The Jordan–Wigner solution of a cluster–Ising model on a pentagon

Each site has a spin ½ with Pauli matrices X, Y, Z, and a string is a product of these. Enclose the lowest eigenvalue E₀ of
  (a) H = −3X₁Z₂X₃ − 3X₂Z₃X₄ − 3X₃Z₄X₅ − 3X₁X₄Z₅ − 3Z₁X₂X₅ + Y₁Y₂ + Y₂Y₃ + Y₃Y₄ + Y₄Y₅ + Y₁Y₅
  (b) H = X₁Z₂X₃ + X₂Z₃X₄ + X₃Z₄X₅ + X₁X₄Z₅ + Z₁X₂X₅ − Y₁Y₂ − Y₂Y₃ − Y₃Y₄ − Y₄Y₅ − Y₁Y₅

Bounds, including intermediate ones, are rounded outwards (lower ones down, upper ones up). Percentages come from the rounded numbers as printed.

(a) Let aⱼ = Z₁⋯Zⱼ₋₁Xⱼ and bⱼ = Z₁⋯Zⱼ₋₁Yⱼ, which all anticommute and square to 1. The parity Π = Z₁Z₂Z₃Z₄Z₅ commutes with H. Then X₁Z₂X₃ = ia₃b₁, X₂Z₃X₄ = ia₄b₂, X₃Z₄X₅ = ia₅b₃, X₁X₄Z₅ = −ia₁b₄Π, Z₁X₂X₅ = −ia₂b₅Π, Y₁Y₂ = ia₁b₂, Y₂Y₃ = ia₂b₃, Y₃Y₄ = ia₃b₄, Y₄Y₅ = ia₄b₅, Y₁Y₅ = −ia₅b₁Π. So H = Σ Mⱼₖ iaⱼbₖ in each sector. Rotating the a's and the b's separately makes M diagonal, so the levels are Σ ±ε over its singular values ε. The level −Σε has Π = sign det M, and each change of a sign flips Π.

For Π = 1, M = [[0, 1, 0, 3, 0], [0, 0, 1, 0, 3], [−3, 0, 0, 1, 0], [0, −3, 0, 0, 1], [−1, 0, −3, 0, 0]] and MMᵀ = [[10, 0, 3, −3, 0], [0, 10, 0, 3, −3], [3, 0, 10, 0, 3], [−3, 3, 0, 10, 0], [0, −3, 3, 0, 10]], with characteristic polynomial x⁵ − 50x⁴ + 955x³ − 8650x² + 36905x − 59536 = (x − 16)(x² − 17x + 61)². Its roots x = ε² give
  ε² = 16, so ε = 4
  ε² = 17/2 − 3√5/2, so 2.268 < ε < 2.269, twice
  ε² = 17/2 + 3√5/2, so 3.442 < ε < 3.443, twice
As det M = −244, the lowest mode must be excited. The lowest level is at least −2.269 − 3.443 − 3.443 − 4 + 2.268 = −10.887 and at most −10.883.

For Π = −1, M = [[0, 1, 0, −3, 0], [0, 0, 1, 0, −3], [−3, 0, 0, 1, 0], [0, −3, 0, 0, 1], [1, 0, −3, 0, 0]] and MMᵀ = [[10, 0, −3, −3, 0], [0, 10, 0, −3, −3], [−3, 0, 10, 0, −3], [−3, −3, 0, 10, 0], [0, −3, −3, 0, 10]], with characteristic polynomial x⁵ − 50x⁴ + 955x³ − 8650x² + 36905x − 58564 = (x − 4)(x² − 23x + 121)². Its roots x = ε² give
  ε² = 4, so ε = 2
  ε² = 23/2 − 3√5/2, so 2.854 < ε < 2.855, twice
  ε² = 23/2 + 3√5/2, so 3.854 < ε < 3.855, twice
As det M = −242, no mode need be excited. The lowest level is at least −2 − 2.855 − 2.855 − 3.855 − 3.855 = −15.42 and at most −15.416.

So −15.420 ≤ E₀ ≤ −15.416, and the ground state has Π = −1. The term-by-term bound, −20, is 30% deeper than this lower bound.

(b) For Π = 1, M = [[0, −1, 0, −1, 0], [0, 0, −1, 0, −1], [1, 0, 0, −1, 0], [0, 1, 0, 0, −1], [1, 0, 1, 0, 0]] and MMᵀ = [[2, 0, 1, −1, 0], [0, 2, 0, 1, −1], [1, 0, 2, 0, 1], [−1, 1, 0, 2, 0], [0, −1, 1, 0, 2]], with characteristic polynomial x⁵ − 10x⁴ + 35x³ − 50x² + 25x − 4 = (x − 4)(x² − 3x + 1)². Its roots x = ε² give
  ε² = 4, so ε = 2
  ε² = 3/2 − √5/2, so 0.618 < ε < 0.619, twice
  ε² = 3/2 + √5/2, so 1.618 < ε < 1.619, twice
As det M = 2, no mode need be excited. The lowest level is at least −0.619 − 0.619 − 1.619 − 1.619 − 2 = −6.476 and at most −6.472.

For Π = −1, M = [[0, −1, 0, 1, 0], [0, 0, −1, 0, 1], [1, 0, 0, −1, 0], [0, 1, 0, 0, −1], [−1, 0, 1, 0, 0]] and MMᵀ = [[2, 0, −1, −1, 0], [0, 2, 0, −1, −1], [−1, 0, 2, 0, −1], [−1, −1, 0, 2, 0], [0, −1, −1, 0, 2]], with characteristic polynomial x⁵ − 10x⁴ + 35x³ − 50x² + 25x = x(x² − 5x + 5)². Its roots x = ε² give
  ε² = 0, so ε = 0
  ε² = 5/2 − √5/2, so 1.175 < ε < 1.176, twice
  ε² = 5/2 + √5/2, so 1.902 < ε < 1.903, twice
As det M = 0, a zero mode fixes the parity at no cost. The lowest level is at least −1.176 − 1.176 − 1.903 − 1.903 = −6.158 and at most −6.154.

So −6.476 ≤ E₀ ≤ −6.472, and the ground state has Π = 1. The term-by-term bound, −10, is 54% deeper than this lower bound.